Onsager's bound with moving nuclei: two of charge 4 and mass 1, with five of charge −1

In the 3D continuum and in atomic units, two particles of mass 1 and charge 4 and five of mass 1 and charge −1 interact by Coulomb forces alone. No exchange symmetry is imposed. Bound E, the bottom of the spectrum at zero total momentum.

Final and intermediate bounds are rounded outwards (lower ones down, upper ones up), with their coefficients rounded in the safe direction. Gaps come from the printed bounds.

1. Equal shares. Drop the repulsions, and let each particle split its kinetic energy equally among its attractive pairs. Each of the 10 pairs is a hydrogen atom, ak² − 4/r ≥ −16/(4a), where k is conjugate to r and a = 1/10 + 1/4 = 0.35. So E ≥ −160/(4·0.35) = −800/7 ≥ −114.29.

2. Tuned shares. Write the momenta as Q/2 + uᵢ for the positive particles and −Q/5 + vⱼ for the negative ones, where Σ uᵢ = Σ vⱼ = 0. Let S = Σ uᵢ² and S′ = Σ vⱼ². The commutators of rᵢⱼ with uᵢ, −vⱼ and Q are 1/2, 4/5 and 1 times the canonical one. The kinetic energy is S/2 + S′/2 + 0.35Q². Since (1/2)·0.424 + 0.8·0.671 + 0.2512 = 1, k = 0.424uᵢ − 0.671vⱼ + 0.2512Q is conjugate to rᵢⱼ, and Σ k² ≤ 0.89888S + 0.90049S′ + 0.63102Q². With a = 0.554, aΣ k² is at most the kinetic energy, term by term, so E ≥ −160/(4·0.554) = −20000/277 ≥ −72.21.

3. Onsager's argument. Split 1/r = w + s with s = δ/(e^(δr) − 1). At wavenumber cδ, w's Fourier transform is proportional to 1/c² − Σ 2n/(n² + c²)², which is positive (Mathieu). So Σ qᵢqⱼw ≥ 0 with i = j included, and w(0) = δ/2. The w terms of all pairs are at least −(2·16 + 5)δ/4. Of the s terms keep only the attractions, with the last step's a and Hulthén's ak² − 4s ≥ −(4 − aδ)²/(4a):
E ≥ −10(4 − 0.554δ)²/(4·0.554) − 37δ/4 ≥ −72.21 + 43δ/4 − 1.385δ². At δ = 3.9, E ≥ −51.36.

4. A trial state. Form two separate atoms. In a product of e^(−ζr) about a nucleus, the recoil's cross terms vanish, and the reduced mass is 1/2. Each pair repels by 5ζ/8.
With two particles attached, the energy 2ζ² − 8ζ + 5ζ/8 is −3481/512 at ζ = 59/32.
With three particles attached, the energy 3ζ² − 12ζ + 15ζ/8 is −2187/256 at ζ = 27/16.
So E ≤ −3481/512 − 2187/256 = −7855/512 ≤ −15.34.

Result: −51.36 ≤ E ≤ −15.34. Relative to the trial state's total binding, 15.34, the gaps are 645% (equal shares), 371% (tuned shares) and 235% (Onsager).

Second case. Two particles of mass 4 and charge 4 and five of mass 1 and charge −1 interact by Coulomb forces alone.

1. Equal shares. Each of the 10 pairs is a hydrogen atom, ak² − 4/r ≥ −16/(4a), where k is conjugate to r and a = 1/40 + 1/4 = 0.275. So E ≥ −160/(4·0.275) = −1600/11 ≥ −145.46.

2. Tuned shares. The kinetic energy is S/8 + S′/2 + 0.1625Q². Since (1/2)·0.261 + 0.8·0.824 + 0.2103 = 1, k = 0.261uᵢ − 0.824vⱼ + 0.2103Q is conjugate to rᵢⱼ, and Σ k² ≤ 0.34061S + 1.3580S′ + 0.44227Q². With a = 0.366, aΣ k² is at most the kinetic energy, term by term, so E ≥ −160/(4·0.366) = −20000/183 ≥ −109.29.

3. Onsager's argument. The w terms of all pairs are at least −(2·16 + 5)δ/4.
E ≥ −10(4 − 0.366δ)²/(4·0.366) − 37δ/4 ≥ −109.29 + 43δ/4 − 0.915δ². At δ = 5.9, E ≥ −77.72.

4. A trial state. Form two separate atoms. In a product of e^(−ζr) about a nucleus, the recoil's cross terms vanish, and the reduced mass is 0.8. Each pair repels by 5ζ/8.
With two particles attached, the energy 5ζ²/4 − 8ζ + 5ζ/8 is −10.878125 at ζ = 2.95.
With three particles attached, the energy 15ζ²/8 − 12ζ + 15ζ/8 is −13.66875 at ζ = 2.7.
So E ≤ −10.878125 − 13.66875 = −1571/64 ≤ −24.54.

Result: −77.72 ≤ E ≤ −24.54. Relative to the trial state's total binding, 24.54, the gaps are 493% (equal shares), 345% (tuned shares) and 217% (Onsager).